Is there a gap in a qubit chain with the move 0011 ↔ 0101?

Each site of an infinite chain has the states |0⟩, |1⟩, and H = Σhᵢ, where hᵢ acts on 4 consecutive sites as P₁ + P₂, with orthogonal projectors on
P₁: 3|0011⟩ − |0101⟩
P₂: |1111⟩
Bound Δ, the infimum of the positive spectrum over all finite defects and domain walls between zero-energy states.

All bounds are rounded outwards (lower ones down, upper ones up). The percentage width comes from the printed bounds.

The moves conserve the count N(1). Up to period 3, the repeating patterns on which no term acts are 0, 001 and 011.

Upper bounds. H maps a finite defect in such patterns only to other shapes and positions of it, and any positive level among these is at least Δ. A search of thousands of defects for low levels gave these examples:
- …000 11 000… and …000 101 000… form a closed class, which stays in place. On it 10H = [[9,−3], [−3,1]]. Here there is 1 zero mode, and the next level is 1.
- …000 1111 000… and …000 10111 000… form a closed class, which stays in place. On it 10H = [[19,−3], [−3,1]]. Here the lowest level is (10 − 3√10)/10 ≤ 0.05132.
- …000 110111 000…, …000 1010111 000… and …000 1001111 000… form a closed class, which stays in place. On it 10H = [[9,−3,0], [−3,2,−3], [0,−3,19]]. Here the lowest level is (10 − √91)/10 ≤ 0.0460608.

On 5 sites, h₁+h₂ splits the strings on which it acts into connected classes:
00011 00101 (and 3 more with this spectrum): [[9,−3], [−3,1]]/10, eigenvalues 0, 1
01111 (and 1 more with this spectrum): 1
11111: 2

On 7 sites, h₁+h₂+h₃+h₄ has these classes:
0000011 0000101 (and 19 more with this spectrum): [[9,−3], [−3,1]]/10, eigenvalues 0, 1
0001101 0010011 0010101 (and 3 more with this spectrum): [[9,0,−3], [0,9,−3], [−3,−3,2]]/10, eigenvalues 0, 9/10, 11/10
0001111 0010111 (and 2 more with this spectrum): [[19,−3], [−3,1]]/10, characteristic polynomial 10x² − 20x + 1, eigenvalues (10 − 3√10)/10, (10 + 3√10)/10
0011111 0101111: [[29,−3], [−3,11]]/10, characteristic polynomial 10x² − 40x + 31, eigenvalues (20 − 3√10)/10, (20 + 3√10)/10
0111100 (and 7 more with this spectrum): 1
0111110 (and 3 more with this spectrum): 2
0111111 (and 1 more with this spectrum): 3
1111111: 4

A short certificate, checked exactly, is M = 0.6{h₁,h₂} + 0.3{h₂,h₃} + 0.1{h₃,h₄} + 0.506{h₁,h₃} + 0.494{h₂,h₄} + {h₁,h₄} + ΣᵢΣ_P aᵢ(P) Pᵢ ≥ 0, where h = ΣP:
projector | a₁, a₂, a₃, a₄ | 1 − Σa
P₁ | 0.478, 0.467, 0.006, 0.006 | 0.043
P₂ | 0.001, 0.001, 0.484, 0.471 | 0.043
The anticommutators have total weight 1 at each distance up to 3, as in H², and farther terms commute and have products ≥ 0. So the translates of M add up to at most H² − 0.043H, and Δ ≥ 0.043. On the tightest classes of connected states on which a term acts, M is
0000011 0000101 (and 11 more with this spectrum): [[27,−9], [−9,3]]/5000, eigenvalues 0, 3/500
0001100 0010100 (and 3 more with this spectrum): [[4203,−1401], [−1401,467]]/10000, eigenvalues 0, 0.467
0001101 0010011 0010101 (and 1 more with this spectrum): eigenvalues 0, 0.000743, 0.482
0001111 0010111 (and 1 more with this spectrum): eigenvalues 0.0000178, 1.83
0011000 0101000 (and 3 more with this spectrum): [[2151,−717], [−717,239]]/5000, eigenvalues 0, 239/500
0011010 0100110 0101010 (and 1 more with this spectrum): eigenvalues 0, 0.000617, 0.494
0011110 0101110: [[9125,−1476], [−1476,239]]/5000, eigenvalues 0.0000491, 1.87
0011111 0101111: eigenvalues 0.507, 4.51
0111100 (and 5 more with this spectrum): 1/1000
0111110: 217/200
1011110: 121/250
1011111: 231/200
1101111: 471/1000
1111100 (and 1 more with this spectrum): 601/500

Lower bounds. Let εₘ be the least nonzero level of m consecutive terms with open ends. Terms more than 3 apart commute, so their products are ≥ 0, and ‖h‖ ≤ 1. Squaring the block and adding its translates, as Knabe did, then gives Δ ≥ (mεₘ − 3²)/(m − 3), which no length below makes positive. More flexibly, a semidefinite program makes Σᵢⱼhᵢhⱼ/(m − |i − j|) − γΣhᵢ/m + Y⊗1 − 1⊗Y ≥ 0 on the block, where Y acts on the excited states of m − 1 terms, within each class of strings that they connect. Over all translates Y cancels and only distant products are missing, so H² ≥ γH and Δ ≥ γ.
m | largest matrix | εₘ ≥ | in the class of | unknowns in Y | γ | seconds
4 | 3 | 0.0513 | 0001111 | 22 | 0.046001 | 0.2
5 | 5 | 0.0460 | 00110111 | 59 | 0.0460557 | 0.6
6 | 5 | 0.0460 | 000110111 | 152 | 0.0460607 | 1
7 | 8 | 0.0460 | 0000110111 | – | not run | 0.1
8 | 8 | 0.0460 | 00000110111 | – | not run | 0.2
9 | 13 | 0.0460 | 000000110111 | – | not run | 0.4

What mattered at m = 6. Each version of that inequality is limited by a worst block state (uncertified), whose products at distance 0, 1, … add up to about the best γ, in units of its energy. With Y = 0 it has <1, <1, 17, 33, 17, 33% of its energy on successive terms (averaged over degenerate states), whereas Y forces equal shares.
version | % of its energy in the leading parts of h | products by distance | γ
Y = 0 | P₁: 51, P₂: 49 | 1.000, ≈0, −1.431, ≈0, ≈0, ≈0 | none
no products beyond distance 3 | P₁: 51, P₂: 49 | 1.0000, ≈0, −0.9539, ≈0 | 0.0460607
full | P₁: 51, P₂: 49 | 1.0000, ≈0, −0.9539, ≈0, ≈0, ≈0 | 0.0460607

So 0.0460607 ≤ Δ ≤ 0.0460608, a width of under 0.001% of the upper bound.